Casimir bounds for Fe₁₂ as a 2×6 grid

All 12 sites are Fe³⁺ (s = 5/2). H = Σ J Sᵢ·Sⱼ over 16 bonds (model values, cm⁻¹):
J = 20 on 1–2, 1–7, 2–3, 2–8, 3–4, 3–9, 4–5, 4–10, 5–6, 5–11, 6–12, 7–8, 8–9, 9–10, 10–11, 11–12
Bound E₀, the lowest of its 2.2×10⁹ energies, by splitting H into solvable pieces.

Bounds, including those in the coupled state's steps, are rounded outwards (lower ones down, upper ones up). Gaps, the slack and its shares come from the printed numbers.

If H is a sum of pieces, E₀ is at least the sum of their lowest eigenvalues. S(A) sums the spins on the sites A, so S(A)² = Σ s(s+1) + 2Σ Sᵢ·Sⱼ. Two such spins of sizes a and b, coupled to c (written a ⊗ b → c), have S(A)·S(B) = [c(c+1) − a(a+1) − b(b+1)]/2. Images are under the 4 symmetries generated by (1 6)(2 5)(3 4)(7 12)(8 11)(9 10) and (1 7)(2 8)(3 9)(4 10)(5 11)(6 12).

Minimizing each bond, E₀ ≥ −16×20×(5/2)×(5/2 + 1) = −2800. That would need S₂·S(1,3,8) = −3×8.75 = −26.25, below its minimum −21.25.

A star is a site with some of its neighbours. A linear program shares the couplings among stars:
  10 S₂·S(1,3,8) ≥ −10×(5/2)×(15/2 + 1) = −212.5; likewise S₅·S(4,6,11), S₈·S(2,7,9) and S₁₁·S(5,10,12)
  10 S₃·S(2,4,9) ≥ −10×(5/2)×(15/2 + 1) = −212.5; likewise S₄·S(3,5,10), S₉·S(3,8,10) and S₁₀·S(4,9,11)
  10 S₁·S(2,7) ≥ −10×(5/2)×(5 + 1) = −150; likewise S₆·S(5,12), S₇·S(1,8) and S₁₂·S(6,11)
Pairs in several pieces get their full J: 2×10 = 20 on 1–2, 1–7, 2–3, 2–8, 3–4, 3–9 (and pairs equivalent by symmetry). So E₀ ≥ −4×212.5 − 4×212.5 − 4×150 = −2300. Bicliques such as S(1,8)·S(2,7) gain nothing.

Any state's mean energy bounds E₀ from above. A collinear state with 2, 4, 6, 7, 9, 11 down satisfies every bond and gives −16×125 = −2000. In a coupled state Sᵢ acts as gᵢS(A) (projection theorem), with g = 1 at first. Joining A to B adds the energy K times the product S(A)·S(B), where K = Σ J gᵢgⱼ over the bonds between them:
  Align S(1,5,12) to 15/2: g = 1/3.
  Align S(2,7,9) to 15/2: g = 1/3.
  S(2,7,9) with S₈, 15/2 ⊗ 5/2 → 5: product (30 − 63.75 − 8.75)/2 = −21.25, K = 3×20×(1/3) = 20, energy −425; g scales by (63.75 − 21.25)/30 = 17/12 and −5/12.
  S(2,7,8,9) with S₄, 5 ⊗ 5/2 → 15/2: product (63.75 − 30 − 8.75)/2 = 12.5, K = 0, energy 0; g scales by (30 + 12.5)/63.75 = 2/3 and 1/3.
  S(1,5,12) with S₆, 15/2 ⊗ 5/2 → 5: product (30 − 63.75 − 8.75)/2 = −21.25, K = 2×20×(1/3) = 40/3, energy −850/3; g scales by (63.75 − 21.25)/30 = 17/12 and −5/12.
  S(2,4,7,8,9) with S₃, 15/2 ⊗ 5/2 → 5: product (30 − 63.75 − 8.75)/2 = −21.25, K = 2×20×(17/54) + 20×(1/3) = 520/27, energy −11050/27; g scales by (63.75 − 21.25)/30 = 17/12 and −5/12.
  S(2,3,4,7,8,9) with S₁₁, 5 ⊗ 5/2 → 15/2: product (63.75 − 30 − 8.75)/2 = 12.5, K = 0, energy 0; g scales by (30 + 12.5)/63.75 = 2/3 and 1/3.
  S(1,5,6,12) with S₁₀, 5 ⊗ 5/2 → 15/2: product (63.75 − 30 − 8.75)/2 = 12.5, K = 0, energy 0; g scales by (30 + 12.5)/63.75 = 2/3 and 1/3.
  S(1,5,6,10,12) with S(2,3,4,7,8,9,11), 15/2 ⊗ 15/2 → 0: product (0 − 63.75 − 63.75)/2 = −63.75, K = 2×20×(289/972)×(17/54) + 20×(17/54)×(17/54) + 3×20×(17/54)×(1/3) + 20×(289/972)×(1/3) + 20×(1/3)×(1/3) > 16.2269, energy < −1034.46.
So E₀ ≤ −425 − 850/3 − 11050/27 − 1034.46 < −2152.0, with S = 0.

method | certified E₀ | relative gap to −2240.0
16 bonds | ≥ −2800.0 | 25%
+ 36 stars | ≥ −2300.0 | 2.7%
+ 5 bicliques | ≥ −2300.0 | 2.7%
+ mixtures of S(A)², S(B)², S(A)·S(B) on pairs, ≤ 6 connected sites, stars or bicliques (0.4 s) | ≥ −2300.0 | 2.7%
SDP, ⟨O†O⟩ ≥ 0 for O linear in the spins (21 moments, <0.1 s) | ≥ −2800.1 | 25%
SDP, O quadratic (612 moments, 0.7 s) | ≥ −2243.3 | 0.15%
collinear | ≤ −2000.0 | 11%
coupled | ≤ −2152.0 | 3.9%
matrix-product state (80 multiplets kept, S = 0, 2 s) | ≤ −2240.0 | 0

Uncertified ⟨Sᵢ·Sⱼ⟩, averaged over images, in the matrix-product state (coupled state in brackets): −7.10 (−6.71) on 1–2, −7.53 (−6.53) on 1–7, −6.78 (−6.79) on 2–3, −6.91 (−6.89) on 2–8, −6.82 (−6.70) on 3–4, −6.98 (−6.69) on 3–9. The last split's slack, −2240 + 2300 = 60, divides among its pieces by how far their means in that state (from unrounded correlations) exceed their minima:
piece | mean | minimum | share with images
10 S₃·S(2,4,9) | −205.8 | −212.5 | 45%
10 S₂·S(1,3,8) | −207.9 | −212.5 | 31%
10 S₁·S(2,7) | −146.3 | −150 | 25%
Rounding makes the shares total 101%.